Where Temple's bound loses for ¹Σ⁺, ³Σ⁺ and ³Π in LiH₆⁷⁺ (line, R = 1.5 bohr)

Two electrons move in the continuum around fixed nuclei: H(1), H(2), Li, H(3), H(4), H(5) and H(6) lie on a line in that order, with spacing R, where R = 1.5. In atomic units Ĥ = h₁ + h₂ + 1/r₁₂, with h = −∇²/2 − 1/r_H(1) − 1/r_H(2) − 3/r_Li − 1/r_H(3) − 1/r_H(4) − 1/r_H(5) − 1/r_H(6). Energies omit the nuclear repulsion, 4·1/1.5 + 2·3/1.5 + 3·1/3 + 2·3/3 + 3·1/4.5 + 3/4.5 + 2·1/6 + 3/6 + 2·1/7.5 + 1/9 ≈ 12.211. The point group is C∞v, of whose rotations about the z axis only multiples of 45° are used to sort the states. In each of the sectors ¹Σ⁺ (totally symmetric), ³Σ⁺ and ³Π (transforming like x), the levels are E₀ ≤ E₁ ≤ …, with each multiplet counted once. How is a trial function's residual spread over kinetic energy, and what does weighting it gain?

Bounds are rounded outwards (lower ones and ρ down, upper ones up), and gaps and percentages come from the printed numbers. Gaps, w and w·m are rounded up, and shares of ‖r‖² down.

Certified lower bounds on the levels of h include −6.912 (1σ), −3.983 (2σ), −3.640 (3σ), −3.243 (4σ), −3.221 (1π), −2.495 (2π) and −2.162 (3π). Their sums bound the levels of Ĥ, as the repulsion is positive. Bazley's projection, 1/r₁₂ ≥ (Q r₁₂ Q)⁻¹ with Q spanned by the pairs of 29 orbitals, restores part of it:

sector | some low configurations without repulsion | Bazley's E₀ ≥ | Bazley's E₁ ≥
¹Σ⁺ | (1σ)² −13.824, 1σ 2σ −10.895, 1σ 3σ −10.552 | −12.259 | −10.268
³Σ⁺ | 1σ 2σ −10.895, 1σ 3σ −10.552, 1σ 4σ −10.155 | −10.307 | −9.979
³Π | 1σ 1π −10.133, 1σ 2π −9.407, 1σ 3π −9.074 | −9.435 | −8.985

For a normalized ψ of K symmetrized correlated Gaussians, λ = ⟨Ĥ⟩ is an upper bound and r = (Ĥ − λ)ψ is the residual. If λ < ρ ≤ E₁, then (Ĥ − E₀)(Ĥ − ρ) ≥ 0, which gives Temple's E₀ ≥ λ − ‖r‖²/(ρ − λ). Even with half its kinetic energy, h is certified to stay above −15.1. So with T the electrons' kinetic energy and any s > 0, Ĥ + c ≥ (T + s)/2 for c = 30.2 + s/2. Dividing the product by Ĥ + c discounts the residual's short wavelengths, and gives the weighted bound E₀ ≥ λ − μ(ρ + c)/(ρ − λ) for a certified μ ≥ 2⟨r|(T + s)⁻¹|r⟩. Both norms are rounded up far enough to cover the rounding of λ.

Both norms come from m(t) = ⟨r|exp(−tT)|r⟩, in which kinetic energies above about 1/t are damped: ‖r‖² = m(0), and μ must be at least 2∫exp(−st)m(t)dt over t > 0. That integrand is convex, so trapezoids overestimate it, and any μ ≥ Σ w·m will do. The weight w is exp(−st) times the lengths of the intervals beside t, with 2/s for the unbounded one. Each sector's first table has m for several bases, and that sum for the largest, all rounded up. Its second compares some smaller bases' gaps with their error, estimated by the height δ of their λ above the best one.

¹Σ⁺ has ρ = −10.268, s = 10 and c = 35.2:

t | m, K = 16 | m, K = 64 | m, K = 256 | w | w·m
0 | 8.41 | 1.45 | 0.303 | 2.00×10⁻⁷ | 6.06×10⁻⁸
2×10⁻⁷ | not computed | not computed | 0.0381 | 1.00×10⁻⁶ | 3.81×10⁻⁸
1×10⁻⁶ | not computed | not computed | 0.00759 | 4.80×10⁻⁶ | 3.65×10⁻⁸
5×10⁻⁶ | not computed | 0.206 | 0.00229 | 1.90×10⁻⁵ | 4.36×10⁻⁸
2×10⁻⁵ | not computed | 0.0836 | 0.000864 | 9.50×10⁻⁵ | 8.21×10⁻⁸
0.0001 | 2.00 | 0.0313 | 0.000239 | 0.000480 | 1.15×10⁻⁷
0.0005 | 0.709 | 0.0105 | 7.15×10⁻⁵ | 0.00190 | 1.36×10⁻⁷
0.002 | 0.265 | 0.00337 | 2.62×10⁻⁵ | 0.00932 | 2.45×10⁻⁷
0.01 | 0.0584 | 0.000839 | 7.01×10⁻⁶ | 0.0435 | 3.05×10⁻⁷
0.05 | 0.00990 | 0.000169 | 1.19×10⁻⁶ | 0.116 | 1.39×10⁻⁷
0.2 | 0.00167 | 2.16×10⁻⁵ | 1.36×10⁻⁷ | 0.0474 | 6.45×10⁻⁹

The sum is at most 1.21×10⁻⁶. With μ = 1.21×10⁻⁶ and λ = −12.0745552 the gap is 1.21×10⁻⁶·24.932/1.8065552 ≤ 0.0000167, against Temple's 0.303/1.8065552 ≤ 0.168. So E₀ ∈ [−12.0745719, −12.0745552].

K | λ | δ | ‖r‖² | μ | Temple gap/δ | weighted gap/δ
1 | −11.283 | 0.792 | 40.6 | 1.18 | 51 | 37
2 | −11.864 | 0.211 | 36.0 | 0.368 | 107 | 27
4 | −11.999 | 0.0756 | 25.6 | 0.125 | 196 | 24
8 | −12.055 | 0.0196 | 13.1 | 0.0300 | 374 | 21

³Σ⁺ has ρ = −9.979, s = 10 and c = 35.2:

t | m, K = 16 | m, K = 64 | m, K = 256 | w | w·m
0 | 9.41 | 2.64 | 0.523 | 5.00×10⁻⁶ | 2.62×10⁻⁶
5×10⁻⁶ | not computed | not computed | 0.0535 | 2.00×10⁻⁵ | 1.07×10⁻⁶
2×10⁻⁵ | not computed | not computed | 0.0227 | 9.50×10⁻⁵ | 2.16×10⁻⁶
0.0001 | not computed | 0.359 | 0.00653 | 0.000480 | 3.14×10⁻⁶
0.0005 | 1.89 | 0.131 | 0.00191 | 0.00190 | 3.63×10⁻⁶
0.002 | 0.841 | 0.0470 | 0.000630 | 0.00932 | 5.88×10⁻⁶
0.01 | 0.277 | 0.0132 | 0.000159 | 0.0435 | 6.92×10⁻⁶
0.05 | 0.0650 | 0.00306 | 2.82×10⁻⁵ | 0.116 | 3.28×10⁻⁶
0.2 | 0.0128 | 0.000500 | 3.43×10⁻⁶ | 0.0474 | 1.63×10⁻⁷

The sum is at most 2.89×10⁻⁵. With μ = 2.89×10⁻⁵ and λ = −10.27621 the gap is 2.89×10⁻⁵·25.221/0.29721 ≤ 0.00246, against Temple's 0.523/0.29721 ≤ 1.76. So E₀ ∈ [−10.27867, −10.27621].

K | λ | δ | ‖r‖² | μ | Temple gap/δ | weighted gap/δ
4 | −10.119 | 0.157 | 17.3 | 0.127 | 787 | 146
8 | −10.204 | 0.0722 | 13.3 | 0.0681 | 819 | 106
16 | −10.251 | 0.0252 | 9.41 | 0.0364 | 1373 | 134

³Π has ρ = −8.985, s = 10 and c = 35.2 (its Gaussians also reach ³Φ, which Bazley's bound puts above −8.782):

t | m, K = 16 | m, K = 64 | m, K = 256 | w | w·m
0 | 6.72 | 1.48 | 0.408 | 5.00×10⁻⁶ | 2.04×10⁻⁶
5×10⁻⁶ | not computed | not computed | 0.0236 | 2.00×10⁻⁵ | 4.72×10⁻⁷
2×10⁻⁵ | not computed | 0.194 | 0.0106 | 9.50×10⁻⁵ | 1.01×10⁻⁶
0.0001 | 2.16 | 0.0780 | 0.00453 | 0.000480 | 2.18×10⁻⁶
0.0005 | 0.592 | 0.0256 | 0.00181 | 0.00190 | 3.44×10⁻⁶
0.002 | 0.197 | 0.0102 | 0.000743 | 0.00932 | 6.93×10⁻⁶
0.01 | 0.0661 | 0.00304 | 0.000222 | 0.0435 | 9.66×10⁻⁶
0.05 | 0.0230 | 0.000695 | 4.82×10⁻⁵ | 0.116 | 5.60×10⁻⁶
0.2 | 0.00488 | 0.000112 | 7.17×10⁻⁶ | 0.0474 | 3.40×10⁻⁷

The sum is at most 3.17×10⁻⁵. With μ = 3.17×10⁻⁵ and λ = −9.39803 the gap is 3.17×10⁻⁵·26.215/0.41303 ≤ 0.00202, against Temple's 0.408/0.41303 ≤ 0.988. So E₀ ∈ [−9.40005, −9.39803].

K | λ | δ | ‖r‖² | μ | Temple gap/δ | weighted gap/δ
2 | −9.189 | 0.209 | 22.5 | 0.271 | 528 | 167
4 | −9.320 | 0.0780 | 16.2 | 0.0843 | 620 | 85
8 | −9.368 | 0.0300 | 9.24 | 0.0312 | 804 | 71

At most 2.72 m(t) of ‖r‖² can lie at kinetic energies T < 1/t, so the rest lies higher. That share is shown for the largest basis, using a lower bound on its ‖r‖². The table also gives the factors by which the error and the two norms fall as K grows, and the enclosure's width relative to the ionization energy (the ion's ground energy, from a separate trial function, less this level's upper bound: −6.893 + 12.074 = 5.181 for ¹Σ⁺, −6.893 + 10.276 = 3.383 for ³Σ⁺, −6.893 + 9.398 = 2.505 for ³Π).

sector | share of ‖r‖² | K | δ falls by | μ by | ‖r‖² by | width | seconds for the largest basis
¹Σ⁺ | 1 − 2.72·0.00759/0.301 ≥ 93% at T > 1000000 | 2 → 8 | 11 | 12 | 2.7 | 0.00032% | 58
³Σ⁺ | 1 − 2.72·0.0535/0.522 ≥ 72% at T > 200000 | 4 → 16 | 6.2 | 3.5 | 1.8 | 0.073% | 48
³Π | 1 − 2.72·0.0236/0.406 ≥ 84% at T > 200000 | 2 → 8 | 7.0 | 8.7 | 2.4 | 0.081% | 100